Bound states of a waveguide link with two leads

· · · · · A ·
· · · · · B C
← D · E F G ·
· H I J · K →
· · L · · · ·

The lettered columns are 4, 5, 5, 3, 3 and 3 wide, and the rows, from the top, 5, 3, 5, 4 and 3 high. Each arrow continues its row or column to infinity. With hard walls, bound the eigenvalues λₙ of −∇² below the continuum.

Bounds are rounded outwards (lower ones down, upper ones up). Gaps and binding energies come from the printed numbers.

The leads are 4 and 5 wide, so the continuum's edge is π²/25 = 0.3947842. Hersch's method gives each shared border its own number p, and adds p∫ψ² over that border to the energy on one side and −p∫ψ² on the other, which changes nothing in total. Each piece then separates into intervals with these Robin coefficients at their ends (∞ at walls), and λ₁ is at least the lowest piece's level. The table gives each interval's two coefficients and its ground state, with rounded constants and coordinates measured within the piece, and adds up the exact levels, each rounded down.

piece | x ends: ground state | y ends: ground state | level ≥
A | (∞, ∞): sin(πx/3) | (−0.9, ∞): sinh(0.900(5−y)) | 1.096 − 0.810 = 0.286
B | (∞, 0.9): sin(0.804x) | (−0.6, 0.9): sinh(0.593(3−y) + 0.79) | 0.646 − 0.352 = 0.294
C | (−0.9, ∞): sinh(0.891(3−x)) | (∞, ∞): sin(πy/3) | −0.795 + 1.096 = 0.301
D | (0.32, ∞): sin(0.529(4−x)) | (−0.2, ∞): (5−y) | 0.279
E | (∞, 0.3): sin(0.435x) | (0, ∞): cos(πy/10) | 0.189 + 0.098 = 0.287
F | (−0.3, 0.1): cosh(0.345(3−x) + 0.30) | (∞, ∞): sin(πy/5) | −0.119 + 0.394 = 0.275
G | (−0.1, ∞): sin(0.451(3−x)) | (0.5, 0.6): sin(0.384(5−y) + 0.57) | 0.203 + 0.147 = 0.350
H | (∞, −0.2): sin(0.190x) | (∞, 0.2): sin(0.490y) | 0.036 + 0.239 = 0.275
I | (0.2, −0.1): 1 + 0.200x | (0.4, ∞): sin(0.550(4−y)) | 0.302
J | (0.1, ∞): sin(0.367(5−x)) | (∞, 0): sin(πy/8) | 0.134 + 0.154 = 0.288
K | (∞, 0.57): sin(0.742x) | (∞, −0.5): sinh(0.479y) | 0.550 − 0.230 = 0.320
L | (∞, ∞): sin(πx/5) | (∞, −0.4): sinh(0.263y) | 0.394 − 0.070 = 0.324

The lead at D, with p = −0.32, has π²/25 − 0.32² ≥ 0.292 and the lead at K, with p = −0.57, has π²/16 − 0.57² ≥ 0.291. So λ₁ ≥ 0.275.

Cutting off a lead 1.5 widths down with a Robin wall of coefficient κ leaves a tail that costs at least its threshold minus κ². So λₙ is at least the smaller of that and the cut region's n-th level, which finite elements bound by Lehmann–Goerisch. The same functions, with tails that decay at the rate κ, give upper bounds. Binding is the edge minus the upper bound.

n | widest lead's κ | lower | upper | binding/edge | gap/binding
1 | 0.1824 | 0.361443 | 0.361468 | 8.44% | 0.075%

Neumann cuts at the arrows' tails (Robin ones in narrower leads) leave level 2 at or above 0.3961, so exactly one level lies below the edge. The maps give the trial probabilities in percent (uncertified).

n = 1, with under 1% in the leads:
 ·  ·  ·  · <1  ·
 ·  ·  ·  · <1 <1
<1  · 48 15  3  ·
 1  9 23  · <1  ·
 ·  1  ·  ·  ·  ·